An off-centre donor in a parabolic dot

The confinement has ω_x = 0.5, ω_y = 0.5 and ω_z = 0.5. In effective atomic units and without spin, H = ½p² + 0.125x² + 0.125y² + 0.125(z − 3)² − 1/r. Enclose E, the lowest level with L_z = m = 0, in the 3D continuum.

Bounds, including intermediate ones, are rounded outwards (lower ones down, upper ones up). Gaps and percentages come from the printed numbers.

Expanded, H = H₀ − 1/r with H₀ = ½p² + 0.125ρ² + 0.125z² − 0.75z + 1.125, where ρ² = x² + y². Its transverse frequency is 0.5. Its spectrum in the sector starts at E₀ = 0.5 + 0.5·0.5 = 0.75.

Dropping the harmonic terms leaves the Coulomb level n = 1, so E ≥ −1/2. Giving 0.39p² to the attraction puts its level n = 1 at −0.5/0.78. Then H₀ − 0.39p² starts at 0.75·√0.22 ≥ 0.3517. Together, E ≥ −0.2894. From above, the trial function e^(−λr) with nℓ = 1s has ⟨H⟩ = 0.5λ² − λ + 1.125 + 0.375/λ², and λ = 1.3 gives E ≤ 0.8919.

To prove E ≥ ε, show that H − ε has no negative eigenvalue. For a share t of the kinetic energy, write H − ε = [t(p² + λ²)/2 − 1/r] + W. The bracket is diagonal in the Sturmians, which are Coulomb functions with the common exponent λ and ⟨1/r⟩ = 1. Its entries are tλn − 1, with n = radial nodes + ℓ + 1, so only the first few are negative. If W ≥ 0, then W ≥ WP(PWP)⁻¹PW for any projector P (Aronszajn), and with P on a few Sturmians that leaves a finite matrix. For one function φ, with w = ⟨s, Wφ⟩ on each Sturmian s, the determinant changes sign, so that one negative eigenvalue is lifted, if ⟨φ, Wφ⟩ + Σw²/(tλn − 1) < 0. Sturmians left out of a table have w = 0.

Take t = 0.31, λ = 1.8 and ε = 0.12. Then H₀ − 0.155p² starts at 0.75·√0.69 ≥ 0.62299. That is at least ε + tλ²/2 = 0.6222, so W ≥ 0. For the single Sturmian φ with nℓ = 1s,
  Wφ = [1.242/r − 0.615 + 0.125ρ² + 0.125z² − 0.75z]φ.
The table has each operator's element between s and φ at λ = 1. By scaling, w is their sum with the weights −0.615/1.8 ≈ −0.34167, 0.125/1.8³ ≈ 0.021433, 0.125/1.8³ ≈ 0.021433 and −0.75/1.8² ≈ −0.23148, plus 1.242 for s = φ.
s (nℓ) | overlap | ρ² | z² | z | w | tλn − 1 | w²/(tλn − 1)
1s | 1 | 2 | 1 | 0 | 0.9646 | −0.442 | −2.105
2s | −√2/2 | −3√2 | −3√2/2 | 0 | 0.1052 | 0.116 | 0.09541
2p | 0 | 0 | 0 | √2 | −0.3274 | 0.116 | 0.9241
3s | 0 | 2√3 | √3 | 0 | 0.1114 | 0.674 | 0.01841
3p | 0 | 0 | 0 | −√2/2 | 0.1637 | 0.674 | 0.03976
3d | 0 | −√6 | √6 | 0 | 0 | 0.674 | 0
4s | 0 | −1 | −1/2 | 0 | −0.03215 | 1.232 | 8.4e-4
4d | 0 | 1 | −1 | 0 | 0 | 1.232 | 0
The last column and ⟨φ, Wφ⟩ = 0.9646 add up to −0.062 < 0. That lifts the bracket's only negative entry, so E ≥ 0.12.

A mixture φ = Σ c·s does better, at t = 0.48, λ = 1.1 and ε = 0.2. Then H₀ − 0.24p² starts at 0.75·√0.52 ≥ 0.54083. That covers ε + tλ²/2 = 0.4904. With ⟨X⟩ for ⟨s, Xφ⟩ at λ = 1.1,
  w = ⟨s, Wφ⟩ = 0.572·n·c + 0.32⟨1⟩ + 0.125⟨ρ²⟩ + 0.125⟨z²⟩ − 0.75⟨z⟩.
s (nℓ) | c | ⟨1⟩ | ⟨ρ²⟩ | ⟨z²⟩ | ⟨z⟩ | w | tλn − 1 | w²/(tλn − 1)
1s | 10 | 8.44808 | 11.8387 | 5.91937 | 2.33754 | 8.8900 | −0.472 | −167.44
2s | 1 | −4.61006 | −21.3572 | −10.6786 | −4.95868 | −0.61668 | 0.056 | 6.7910
2p | 2 | 3.63636 | 9.01578 | 13.5237 | 9.20838 | −0.63721 | 0.056 | 7.2507
3s | 0 | −1.11340 | 11.3036 | 5.65180 | 4.04874 | −1.2734 | 0.584 | 2.7766
3p | 0 | −1.8182 | −13.524 | −20.285 | −2.5381 | −2.9044 | 0.584 | 14.444
3d | 0 | 0 | −11.897 | 11.897 | 5.7258 | −4.2944 | 0.584 | 31.579
4s | 0 | 0 | 2.0495 | 1.0248 | −1.1688 | 1.2609 | 1.112 | 1.4297
4p | 0 | 0 | 8.5531 | 12.830 | −1.3067 | 3.6529 | 1.112 | 12.000
4d | 0 | 0 | 1.1380 | −1.1380 | −2.3375 | 1.7531 | 1.112 | 2.7638
5s | 0 | 0 | −2.3759 | −1.1879 | 0 | −0.44548 | 1.64 | 0.121
5p | 0 | 0 | −2.0160 | −3.0240 | 0 | −0.63000 | 1.64 | 0.242
Here Σ cw = 87.01 and the last column sums to −88.04. Their total is negative, so E ≥ 0.2.

Now P takes all Sturmians with n ≤ N. The upper bound is Rayleigh–Ritz's in the same shells, with its own λ, and both are checked in interval arithmetic.
N | functions | λ | t | lower | upper | gap/binding | seconds, given λ
1 | 1 | 1.7 | 0.34 | 0.11 | 0.90 | 2.0 | 0.02
2 | 3 | 1.5 | 0.3 | 0.289 | 0.59 | 0.77 | 0.01
3 | 6 | 1.6 | 0.244 | 0.336 | 0.459 | 0.32 | 0.01
5 | 15 | 1.6 | 0.2327 | 0.3588 | 0.378 | 0.049 | 0.02
7 | 28 | 1.6 | 0.2315 | 0.36115 | 0.3633 | 0.0055 | 0.03
10 | 55 | 2 | 0.1624 | 0.361414 | 0.361500 | 2.2e-4 | 0.05
14 | 105 | 2.5 | 0.1106 | 0.3614510 | 0.36145391 | 7.5e-6 | 0.09
20 | 210 | 3 | 0.079 | 0.3614536598 | 0.3614536612 | 3.6e-9 | 0.08
λ and t are only roughly tuned in each row, so a row can do worse than an earlier bound. The binding energy obeys 0.3885463388 ≤ E₀ − E ≤ 0.3885463402, and relative gaps use its lower end. The earlier lower bounds fall short of the best upper one by 222% (free atom), 168% (shared kinetic energy), 62% (one-function projection) and 42% (mixture). For a host like ZnSe (mass 0.16, permittivity 9) the energy unit is 53.8 meV, so this level lies about 20.9 meV below E₀.

Perturbation theory from −1/2 adds 1.5 at first order, and −129/256 (ℓ = 0) and −81/64 (ℓ = 1) at second order. Its total, −0.77, is below the best lower bound by 291% of the binding energy.

Keeping only the lowest angular momenta, at N = 10 and the same λ, with t searched afresh:
max ℓ | its weight in ψ at N = 20 (uncertified) | lower | upper
0 | 0.3810 | 0.10 | 0.87
1 | 0.3746 | 0.285 | 0.57
2 | 0.1729 | 0.345 | 0.440
3 | 0.0549 | 0.3588 | 0.386
4 | 0.0134 | 0.36109 | 0.3678

The best Ritz function's moments (uncertified), with the first trial's in brackets, are ⟨1/r⟩ ≈ 0.515 (1.30), ⟨ρ²⟩ ≈ 1.69 (1.18), ⟨z²⟩ ≈ 6.08 (0.592) and ⟨z⟩ ≈ 2.18 (0).

Other levels, bounded the same way:
sector | level | lower | upper | level − E ≥ | ≤
m = 1 | 1 | 0.93695 | 0.93698 | 0.57549 | 0.57553
m = 2 | 1 | 1.46938 | 1.46940 | 1.10792 | 1.10795

The sector's lowest level of H + gz is concave in g, and its slope is the mean ⟨z⟩. So the chords between lower bounds at ±g and E ≤ 0.3614536612 enclose that mean.
g | lower at g | lower at −g | mean ≥ | ≤
0.2 | 0.6634569920 | −0.2076466423 | 1.5 | 2.9
0.02 | 0.4034929781 | 0.3164833850 | 2.10 | 2.25
0.002 | 0.3657897753 | 0.3570882003 | 2.168 | 2.183